Cluster expansion of a lattice gas on the pyrochlore lattice: how to share the energy among clusters

The infinite pyrochlore lattice has sites (0,0,0), (1,1,0), (1,0,1), (0,1,1), repeated with periods (2,2,0), (2,0,2) and (0,2,2), with metric R² = x² + y² + z². Each site has an occupation n = 0 or 1, and H = Σ V nᵢnⱼ + Σ W nᵢnⱼnₖ + Σ Y nᵢnⱼnₖnₗ − Σ μ nᵢ, counting each pair once, with couplings labelled by symmetry class. W₁ acts on every image of the equilateral triangle (0,0,0), (1,1,0), (1,0,1) (2 per site). W₂ acts on every image of the triangle (−1,−1,0), (0,0,0), (1,0,1) (6 per site). W₃ acts on every image of the straight row (0,0,0), (1,1,0), (2,2,0) (3 per site). Y acts on every image of the regular tetrahedron (0,0,0), (1,1,0), (1,0,1), (0,1,1) (1/2 per site).

class | R² | example | pairs per site
1 | 2 | (0,0,0) to (1,1,0) | 3

Bound the ground-state energy per site, E₀, for (V₁, W₁, W₂, W₃, Y, μ) = (3, 1, 1, 1, −1, 35), (3, 1, −1, 1, 1, 6) and (5, −2, 1, −1, −1, 4).

With spatial averages θ = ⟨n⟩, P = ⟨nᵢnⱼ⟩, T = ⟨nᵢnⱼnₖ⟩ and U = ⟨nᵢnⱼnₖnₗ⟩, the energy per site is E = 3V₁P₁ + 2W₁T₁ + 6W₂T₂ + 3W₃T₃ + (1/2)YU − μθ. If a cluster's energy ε averages to E over its symmetry images, then E₀ ≥ min ε. Equal shares divide each coefficient by the number of such terms in the cluster. Optimized shares, from a linear program, move weight between terms that are congruent under the lattice's symmetries. Consistent marginals also allow differences of congruent products that are not in H, which average to zero too. Every bound is checked exactly on all states. The clusters need not be nested, and a site's letter also stands for its value.

sites | cluster | terms in θ, P₁, T₁, T₂, T₃, U | states up to symmetry
7 | a (2,1,−1), b (1,2,−1), c (0,0,0), d (1,1,0), e (2,2,0), f (1,0,1), g (0,1,1) | 7, 12, 8, 6, 3, 2 | 26
8 | a (−1,−1,0), b (0,0,0), c (1,1,0), d (2,2,0), e (2,−1,1), f (1,0,1), g (0,1,1), k (−1,2,1) | 8, 10, 4, 8, 4, 1 | 55
10 | a (2,1,−1), b (1,2,−1), c (0,0,0), d (1,1,0), e (2,2,0), f (2,−1,1), g (1,0,1), k (0,1,1), l (1,−1,2), m (2,0,2) | 10, 18, 12, 12, 6, 3 | 312
12 | a (−1,−1,0), b (0,0,0), c (1,1,0), d (2,2,0), e (2,−1,1), f (1,0,1), g (0,1,1), k (−1,2,1), l (1,−1,2), m (2,0,2), o (−1,1,2), p (0,2,2) | 12, 20, 12, 16, 8, 3 | 1168

The 7-site cluster can be checked by hand. The table below lists its states up to symmetry, with their sums of the terms in θ, P₁, T₁, T₂, T₃, U, and their energies.
For (3, 1, 1, 1, −1, 35), equal shares for (θ, P₁, T₁, T₂, T₃, U) are (−5, 3/4, 1/4, 1, 1, −1/4), which gives ε₁ ≥ −25. Adding (9/8)(ab + ae + be + cf + cg + fg) − (9/8)(ad + bd + cd + de + df + dg), which averages to 0, gives ε₁′ ≥ −73/4.
For (3, 1, −1, 1, 1, 6), equal shares are (−6/7, 3/4, 1/4, −1, 1, 1/4), which gives ε₂ ≥ −61/28. Adding −(1/28)(ab + ae + be + cf + cg + fg) + (1/28)(ad + bd + cd + de + df + dg) + (3/28)(abd + ade + bde + cdf + cdg + dfg) − (9/28)(abe + cfg), which averages to 0, gives ε₂′ ≥ −2.
For (5, −2, 1, −1, −1, 4), equal shares are (−4/7, 5/4, −1/2, 1, −1, −1/4), which gives ε₃ ≥ −8/7. Adding (1/14)(a + b + c + e + f + g) − (3/7)d, which averages to 0, gives ε₃′ ≥ −1.

abcdefg | sums of its terms | 4ε₁ | 8ε₁′ | 28ε₂ | 28ε₂′ | 28ε₃ | 4ε₃′
0000000 | 0, 0, 0, 0, 0, 0 | 0 | 0 | 0 | 0 | 0 | 0
0000001 | 1, 0, 0, 0, 0, 0 | −20 | −40 | −24 | −24 | −16 | −2
0000011 | 2, 1, 0, 0, 0, 0 | −37 | −65 | −27 | −28 | 3 | 1
0000101 | 2, 0, 0, 0, 0, 0 | −40 | −80 | −48 | −48 | −32 | −4
0000111 | 3, 1, 0, 0, 0, 0 | −57 | −105 | −51 | −52 | −13 | −1
0001000 | 1, 0, 0, 0, 0, 0 | −20 | −40 | −24 | −24 | −16 | −4
0001001 | 2, 1, 0, 0, 0, 0 | −37 | −83 | −27 | −26 | 3 | −1
0001011 | 3, 3, 1, 0, 0, 0 | −50 | −109 | −2 | 2 | 43 | 5
0001101 | 3, 2, 0, 1, 0, 0 | −50 | −118 | −58 | −56 | 50 | 6
0001111 | 4, 4, 1, 2, 0, 0 | −59 | −136 | −61 | −56 | 118 | 16
0010011 | 3, 3, 1, 0, 0, 0 | −50 | −73 | −2 | −14 | 43 | 7
0010100 | 2, 0, 0, 0, 0, 0 | −40 | −80 | −48 | −48 | −32 | −4
0010101 | 3, 1, 0, 0, 0, 0 | −57 | −105 | −51 | −52 | −13 | −1
0010111 | 4, 3, 1, 0, 0, 0 | −70 | −113 | −26 | −38 | 27 | 5
0011011 | 4, 6, 4, 0, 0, 1 | −59 | −118 | 65 | 65 | 83 | 11
0011100 | 3, 2, 0, 0, 1, 0 | −50 | −118 | −2 | 0 | −6 | −2
0011101 | 4, 4, 1, 1, 1, 0 | −59 | −136 | −5 | 0 | 62 | 8
0011111 | 5, 7, 4, 2, 1, 1 | −64 | −137 | 34 | 35 | 130 | 18
0100111 | 4, 2, 0, 0, 0, 0 | −74 | −130 | −54 | −56 | 6 | 2
0101111 | 5, 6, 2, 3, 1, 0 | −64 | −146 | −36 | −28 | 158 | 22
0110110 | 4, 2, 0, 0, 0, 0 | −74 | −130 | −54 | −56 | 6 | 2
0110111 | 5, 4, 1, 0, 0, 0 | −87 | −138 | −29 | −42 | 46 | 8
0111110 | 5, 6, 2, 2, 2, 0 | −64 | −146 | 20 | 28 | 102 | 14
0111111 | 6, 9, 5, 4, 2, 1 | −65 | −139 | 31 | 35 | 198 | 28
1110111 | 6, 6, 2, 0, 0, 0 | −100 | −146 | −4 | −28 | 86 | 14
1111111 | 7, 12, 8, 6, 3, 2 | −62 | −124 | 70 | 70 | 266 | 38

For (3, 1, 1, 1, −1, 35), take vacancies only where x + y + z ≡ 0 mod 4 (4-site cell, space group R-3m). Its moments (θ, P₁, T₁, T₂, T₃, U) are (3/4, 1/2, 1/4, 1/4, 1/2, 0), so E₀ ≤ −73/4. The table gives a lowest state of each cluster under equal shares, and its lower bounds. Gaps, in brackets, are relative to the ordering energy (a uniformly random configuration’s energy minus this one’s), −445/32 + 73/4 = 139/32. Consistent marginals gain nothing over optimized shares on these clusters.

sites | lowest state | equal | optimized
7 | 1110111 | −25 (155%) | −73/4
8 | 10011111 | −441/20 (87%) | −183/10 (1.2%)
10 | 1110110111 | −145/6 (136%) | −73/4
12 | 111110011111 | −721/30 (133%) | −73/4

So E₀ = −73/4. On 7 sites equal shares pick 1110111, which, averaged over the cluster's symmetries, gives ⟨ad⟩ = 0 but ⟨ab⟩ = 1, although these are congruent.

For (3, 1, −1, 1, 1, 6), take particles only where 2x + y ≡ 0, 1 mod 4 (8-site cell, space group P4₃22). Its moments are (1/2, 1/6, 0, 1/12, 0, 0), so E₀ ≤ −2. Gaps, in brackets, are relative to the ordering energy, −27/32 + 2 = 37/32. Consistent marginals gain nothing over optimized shares on these clusters.

sites | lowest state | equal | optimized
7 | 0001111 | −61/28 (15%) | −2
8 | 10111011 | −33/10 (112%) | −2
10 | 0001101101 | −7/3 (29%) | −2
12 | 101101100101 | −173/60 (76%) | −2

So E₀ = −2. On 7 sites equal shares pick 0001111, which gives ⟨abe⟩ = 0 but ⟨abd⟩ = 1/6.

For (5, −2, 1, −1, −1, 4), take particles only where x + y + z ≡ 0 mod 4 (4-site cell, space group R-3m). Its moments are (1/4, 0, 0, 0, 0, 0), so E₀ ≤ −1. Gaps, in brackets, are relative to the ordering energy, 51/32 + 1 = 83/32. Consistent marginals gain nothing over optimized shares on these clusters.

sites | lowest state | equal | optimized
7 | 0000101 | −8/7 (5.5%) | −1
8 | 01011001 | −2 (39%) | −1
10 | 0000100101 | −6/5 (7.7%) | −1
12 | 010100000101 | −4/3 (13%) | −1

So E₀ = −1. On 7 sites equal shares pick 0000101, which gives ⟨d⟩ = 0 but ⟨a⟩ = 1/3.

The linear programs for the two largest clusters took 0.1 s on 10 sites and 0.8 s on 12 sites.